Blume–Emery–Griffiths model on the diamond lattice, with J₁, J₂, J₄, K₁, h and D

The infinite diamond lattice has sites (0,0,0), (1,1,1), repeated with periods (2,2,0), (2,0,2) and (0,2,2), with metric R² = x² + y² + z². Each site has a spin S = 0 or ±1, and H = Σ J SᵢSⱼ + Σ K Sᵢ²Sⱼ² + Σ D Sᵢ² − Σ h Sᵢ, counting each pair once, with couplings labelled by symmetry class.

class | R² | example | pairs per site
1 | 3 | (0,0,0) to (1,1,1) | 2
2 | 8 | (0,0,0) to (2,2,0) | 6
4 | 16 | (0,0,0) to (4,0,0) | 3

Bound the ground-state energy per site, E₀, for (J₁, J₂, J₄, K₁, h, D) = (5, 2, 1, 1, 53, 1), (10, 4, −1, 5, 33, 11), (4, 1, 1, 2, 11, 7) and (8, 2, −1, 5, 64, 15).

With spatial averages M = ⟨S⟩, Q = ⟨S²⟩, C = ⟨SᵢSⱼ⟩ and X = ⟨Sᵢ²Sⱼ²⟩, the energy per site is E = 2J₁C₁ + 6J₂C₂ + 3J₄C₄ + 2K₁X₁ − hM + DQ. An inequality that holds in every state of a small cluster can be averaged over all the cluster's symmetry images. That makes it a linear constraint on these moments in any configuration, periodic or not. Below, a, b, c, … are the values on a cluster's sites, in order, and brackets give the classes of their pairs. Each step adds a constraint that the last optimum violates, and minimizes E again. The steps were picked from a wider search, with the final certificate known.

For (5, 2, 1, 1, 53, 1), E = −53M + Q + 10C₁ + 12C₂ + 3C₄ + 2X₁. Term by term, E ≥ −78 at the moments (M, Q, C₁, C₂, C₄, X₁) = (1, 0, −1, −1, −1, 0).
On the site a (0,0,0), the integer N = a has ⟨N⟩ = M and ⟨N²⟩ = Q, so N(N−1) ≥ 0 gives L₁ = −M + Q ≥ 0. It was −1 at the last optimum; now linear programming gives E ≥ −77 at (1, 1, −1, −1, −1, 0).
On (0,0,0), (2,2,0) [in class 2], (a+b−1)(a+b−2) ≥ 0 gives L₂ = 1 − 3M + Q + C₂ ≥ 0. It was −2; now E ≥ −53 at (1, 1, −1, 1, −1, 0).
On (0,0,0), (1,1,1) [in class 1], (a+b−1)(a+b−2) ≥ 0 gives L₃ = 1 − 3M + Q + C₁ ≥ 0. It was −2; now E ≥ −125/3 at (1/3, 1, −1, −1, −1, 0).
On the sites of L₂, (a+b)(a+b−1) ≥ 0 gives L₄ = −M + Q + C₂ ≥ 0. It was −1/3; now E ≥ −79/2 at (1/2, 1, −1/2, −1/2, −1, 0).
On (0,0,0), (4,0,0) [in class 4], (a+b−1)(a+b−2) ≥ 0 gives L₅ = 1 − 3M + Q + C₄ ≥ 0. It was −1/2; now E ≥ −38 at (1/2, 1, −1/2, −1/2, −1/2, 0).
On the sites of L₂, −a − b + ab ≥ −1 in all 3² states, so L₆ = 1 − 2M + C₂ ≥ 0. It was −1/2; now E ≥ −101/3 at (1/3, 1, −1, −1/3, −1, 0).
On the sites of L₃, −a² − b² + a²b² ≥ −1 in all 3² states, so L₇ = 1 − 2Q + X₁ ≥ 0. It was −1; now E ≥ −95/3 at (1/3, 1, −1, −1/3, −1, 1).
On the sites of L₃, −a − b + a² + b² + ab − a²b² ≥ 0 in all 3² states, so L₈ = −2M + 2Q + C₁ − X₁ ≥ 0. It was −2/3; now E ≥ −26 at (1/2, 1/2, 0, 0, 0, 0).
On the regular octahedron a (2,0,−2), b (2,−2,0), c (0,0,0), d (4,0,0), e (2,2,0), f (2,0,2) [ab, ac, ad, ae, bc, bd, bf, ce, cf, de, df, ef in class 2; af, be, cd in 4], N = a+b+c+d+e+f has ⟨N⟩ = 6M and ⟨N²⟩ = 6Q + 24C₂ + 6C₄, so (N−4)(N−5) ≥ 0 gives L₉ = 10 − 27M + 3Q + 12C₂ + 3C₄ ≥ 0. It was −2; now E ≥ −76/3 at (5/6, 5/6, 2/3, 2/3, 2/3, 2/3).
The certificate is E + 76/3 = 2L₃ + 2L₅ + 8L₆ + 10L₇ + 8L₈ + (1/3)L₉, in which no term is negative. From above, a search of periodic cells suggests S = 0 where 3x + 5y − z ≡ 0, 11 mod 24; otherwise S = +1 (12-site cell). Per cell SᵢSⱼ sums to 16 over 24, 48 over 72 and 24 over 36 pairs, which matches the optimum, so E₀ = −76/3.
Relative to the ordering energy (a uniformly random configuration’s energy minus this one’s), 14/9 + 76/3 = 242/9, the gap went 196%, 192%, 103%, 61%, 53%, 47%, 31%, 24%, 2.5%, 0, and dropping one constraint reopens it to 2.5% (L₅), 1.2% (L₆), 20% (L₇), 12% (L₈) or 2.5% (L₉). Dropping just L₃ costs nothing. For general couplings the multipliers are 4K₁ + D − 3J₄ on L₃, (h − 4J₁ − 12J₂ − 4K₁ − D)/2 on L₅, 2h − 8J₁ − 18J₂ − 12J₄ − 8K₁ − 2D on L₆, 2J₁ + 3J₄ − 2K₁ − D on L₇, 2J₁ + 3J₄ − 4K₁ − D on L₈ and (4J₁ + 12J₂ + 6J₄ + 4K₁ − h + D)/6 on L₉. Varying K₁ alone, the proof holds for 1/2 ≤ K₁ ≤ 2. Below 1/2 the structure is beaten by S = +1 everywhere, with moments (1, 1, 1, 1, 1, 1). Above 2 it is beaten by S = 0 at (0,0,0), (1,5,1); otherwise S = +1, with periods (2,0,2), (2,4,−2), (−2,4,2) (8-site cell), with moments (3/4, 3/4, 1/2, 13/24, 1/2, 1/2).

For (10, 4, −1, 5, 33, 11), E = −33M + 11Q + 20C₁ + 24C₂ − 3C₄ + 10X₁. With L₁ to L₉, E ≥ −59/2 at (0, 1/2, −1, −1/2, 1, 0).
On the sites of L₃, (a+b)(a+b−1) ≥ 0 gives L₁₀ = −M + Q + C₁ ≥ 0. It was −1/2; now E ≥ −26 at (0, 1, −1, −1, 1, 1).
On the centred tetrahedron a (0,0,0), b (2,2,0), c (1,1,1), d (2,0,2), e (0,2,2) [ac, bc, cd, ce in 1; ab, ad, ae, bd, be, de in 2], N = a+b+c+d+e has ⟨N⟩ = 5M and ⟨N²⟩ = 5Q + 8C₁ + 12C₂, so (N−1)(N−2) ≥ 0 gives L₁₁ = 2 − 15M + 5Q + 8C₁ + 12C₂ ≥ 0. It was −13; now E ≥ −9 at (−1/2, 1/2, −1, −1/3, 1, 0).
On the sites of L₃, ab + a²b² ≥ 0 in all 3² states, so L₁₂ = C₁ + X₁ ≥ 0. It was −1; now E ≥ −8 at (1/2, 1/2, 0, 1/4, 1, 0).
On a (3,1,−1), b (0,0,0), c (4,0,0), d (2,2,0), e (1,1,1), add these lines, whose means follow the arrows:
  −2(b + c) − 4(a + d + e) → −16M
  2(b² + c²) → 4Q
  4(ad + de) + 3(ac + be) → 14C₁
  4ae + 2(bd + cd) → 8C₂
  −4bc → −4C₄
  3(a²c² + b²e²) + 2(a²d² + d²e²) → 10X₁
Over 3⁵ states the least sum is −4, so L₁₃ = 2 − 8M + 2Q + 7C₁ + 4C₂ − 2C₄ + 5X₁ ≥ 0. It was −2; now E ≥ −67/11 at (5/22, 1/2, 3/11, −3/11, 1, 0).
On the centred tetrahedron a (0,0,0), b (2,2,0), c (1,1,1), d (2,0,2), e (0,2,2), add:
  −3(a + b + d + e) → −12M
  a² + b² + d² + e² − 2c² → 2Q
  2(ab + ad + ae + bd + be + de) → 12C₂
  2(a²c² + b²c² + c²d² + c²e²) → 8X₁
Over 3⁵ states the least sum is −2, so L₁₄ = 1 − 6M + Q + 6C₂ + 4X₁ ≥ 0. It was −3/2; now E ≥ −623/109 at (−19/109, 29/109, −9/109, −48/109, 1, 9/109).
On a (1,−1,−1), b (0,0,0), c (4,0,0), d (2,2,0), e (1,1,1), f (2,0,2) [ab, be, de, ef in 1; ae, bd, bf, cd, cf, df in 2; ac, ad, af, ce in a further class 3, with R² = 11; bc in 4], N = a+2b−c+d+e+f has ⟨N⟩ = 5M and ⟨N²⟩ = 9Q + 12C₁ + 8C₂ − 4C₄, so (N−1)(N−2) ≥ 0 gives L₁₅ = 2 − 15M + 9Q + 12C₁ + 8C₂ − 4C₄ ≥ 0. It was −164/109; now E ≥ −16/3 at (1/3, 1/3, 0, 1/9, 2/9, 0).
The certificate is E + 16/3 = (13/48)L₁ + (49/48)L₁₁ + 2L₁₂ + (5/6)L₁₃ + (23/24)L₁₄ + (1/3)L₁₅. Take S = +1 where z ≡ 0 mod 3; otherwise S = 0 (6-site cell). Per cell SᵢSⱼ sums to 0 over 12, 4 over 36 and 4 over 18 pairs, which matches the optimum, so E₀ = −16/3.
Relative to the ordering energy, 106/9 + 16/3 = 154/9, the gap went 141%, 121%, 21%, 16%, 4.4%, 2.2%, 0, and dropping one constraint reopens it to 40% (L₁₁), 3.2% (L₁₂), 2.4% (L₁₃), 4.4% (L₁₄) or 2.2% (L₁₅). Dropping just L₁ costs nothing. The simpler choice of S = +1 where y ≡ 0 mod 4; otherwise S = 0 (4-site cell) has moments (1/4, 1/4, 0, 1/12, 1/4, 0), so the certificate's nonzero terms are L₁₁ = 1/2, L₁₃ = 1/3, L₁₄ = 1/4 and L₁₅ = 1/6, and it lies (49/48)·(1/2) + (5/6)·(1/3) + (23/24)·(1/4) + (1/3)·(1/6) = 13/12 above the lower bound.

For (4, 1, 1, 2, 11, 7), E = −11M + 7Q + 8C₁ + 6C₂ + 3C₄ + 4X₁. With L₁ to L₁₅, E ≥ −7/2 at (1/20, 3/20, −1/10, −1/10, −1, 1/10).
On the sites of L₅, (a+b)(a+b−1) ≥ 0 gives L₁₆ = −M + Q + C₄ ≥ 0. It was −9/10; now E ≥ −4/5 at (1/5, 1/5, 0, 0, 0, 0).
On the sites of L₉, N = a+b+c+d+e+f has ⟨N⟩ = 6M and ⟨N²⟩ = 6Q + 24C₂ + 6C₄, so (N−1)(N−2) ≥ 0 gives L₁₇ = 1 − 9M + 3Q + 12C₂ + 3C₄ ≥ 0. It was −1/5; now E ≥ −3/4 at (1/4, 1/4, 0, 1/24, 0, 0).
The certificate is E + 3/4 = (38/13)L₁₀ + (5/26)L₁₁ + (46/13)L₁₂ + (3/26)L₁₄ + (9/4)L₁₆ + (1/4)L₁₇. Take S = +1 at (0,0,0), (1,5,1); otherwise S = 0, with periods (2,0,2), (2,4,−2), (−2,4,2) (8-site cell). Per cell SᵢSⱼ sums to 0 over 16, 2 over 48 and 0 over 24 pairs, which matches the optimum, so E₀ = −3/4.
Relative to the ordering energy, 58/9 + 3/4 = 259/36, the gap went 38%, 0.69%, 0, and dropping one constraint reopens it to 2.9% (L₁₁), 45% (L₁₂), 17% (L₁₆) or 0.69% (L₁₇). Dropping just L₁₀ or L₁₄ costs nothing. For general couplings the multipliers are (42J₂ + 6K₁ + 30D − 6J₁ − 48J₄ − 14h)/13 on L₁₀, (4J₁ − 15J₂ + 6J₄ − 4K₁ + 5h − 7D)/26 on L₁₁, (16J₁ + 18J₂ + 24J₄ + 10K₁ − 6h − 2D)/13 on L₁₂, (8K₁ + 3h + D − 8J₁ − 9J₂ − 12J₄)/26 on L₁₄, (12J₄ + 3h − 15J₂ − 3D)/4 on L₁₆ and (5J₂ − h + D)/4 on L₁₇. Varying h alone, the proof holds for 10 ≤ h ≤ 12. Below 10 the structure is beaten by S = +1 where 3x + 5y − z ≡ 0, 19 mod 24; otherwise S = 0 (12-site cell), with moments (1/6, 1/6, 0, 0, 0, 0).

For (8, 2, −1, 5, 64, 15), E = −64M + 15Q + 16C₁ + 12C₂ − 3C₄ + 10X₁. With L₁ to L₁₇, E ≥ −401/17 at (31/51, 31/51, 11/51, 11/51, 2/3, 11/51).
On the tetrahedron a (0,0,0), b (2,2,0), c (1,1,1), d (2,0,2) [ac, bc, cd in 1; ab, ad, bd in 2], N = a+b+c+d has ⟨N⟩ = 4M and ⟨N²⟩ = 4Q + 6C₁ + 6C₂, so (N−2)(N−3) ≥ 0 gives L₁₈ = 3 − 10M + 2Q + 3C₁ + 3C₂ ≥ 0. It was −29/51; now E ≥ −112/5 at (3/5, 3/5, 1/5, 2/5, 1, 1/5).
On the sites of L₁₃, add:
  −(b + c) − 2(a + d + e) → −8M
  −2(a² + d² + e²) → −6Q
  2ae + bd + cd → 4C₂
  −2bc → −2C₄
  2(a²c² + a²d² + b²e² + d²e²) → 8X₁
Over 3⁵ states the least sum is −6, so L₁₉ = 3 − 4M − 3Q + 2C₂ − C₄ + 4X₁ ≥ 0. It was −3/5; now E ≥ −21 at (1/2, 1/2, 0, 1/3, 1/6, 0).
On a (1,−1,−1), b (3,1,−1), c (0,0,0), d (4,0,0), e (2,2,0), f (1,1,1), add:
  −3(b + c) − 4(a + d) − 7(e + f) → −28M
  2d² − 3b² − 5(c² + e² + f²) → −16Q
  ef → C₁
  3(af + bf + ce + de) − 2ab → 10C₂
  −2cd → −2C₄
  5(a²c² + b²e² + c²f² + e²f²) + 3b²d² → 23X₁
  ae + df − 2ad → 0, in class 3
Over 3⁶ states the least sum is −18, so L₂₀ = 18 − 28M − 16Q + C₁ + 10C₂ − 2C₄ + 23X₁ ≥ 0. It was −1; now E ≥ −61/3 at (2/3, 2/3, 1/3, 4/9, 5/9, 1/3).
The certificate is E + 61/3 = 4L₁ + (4/3)L₃ + 12L₈ + (2/3)L₁₈ + (5/3)L₁₉ + (2/3)L₂₀. Take S = 0 where z ≡ 0 mod 3; otherwise S = +1 (6-site cell). Per cell SᵢSⱼ sums to 4 over 12, 16 over 36 and 10 over 18 pairs, which matches the optimum, so E₀ = −61/3.
Relative to the ordering energy, 130/9 + 61/3 = 313/9, the gap went 9.4%, 5.9%, 1.9%, 0, and dropping one constraint reopens it to 1.9% (L₁), 2.2% (L₈), 0.21% (L₁₈), 1.4% (L₁₉) or 1.9% (L₂₀). Dropping just L₃ costs nothing. As C₄ = 5/9 − (2/3)L₁ − (17/9)L₃ + (11/6)L₈ − (1/9)L₁₈ − (16/9)L₁₉ + (7/18)L₂₀, any configuration within ε of E₀ has 5/9 − (17/12)ε ≤ C₄ ≤ 5/9 + (7/12)ε.

The searches whose results were kept took 1 s.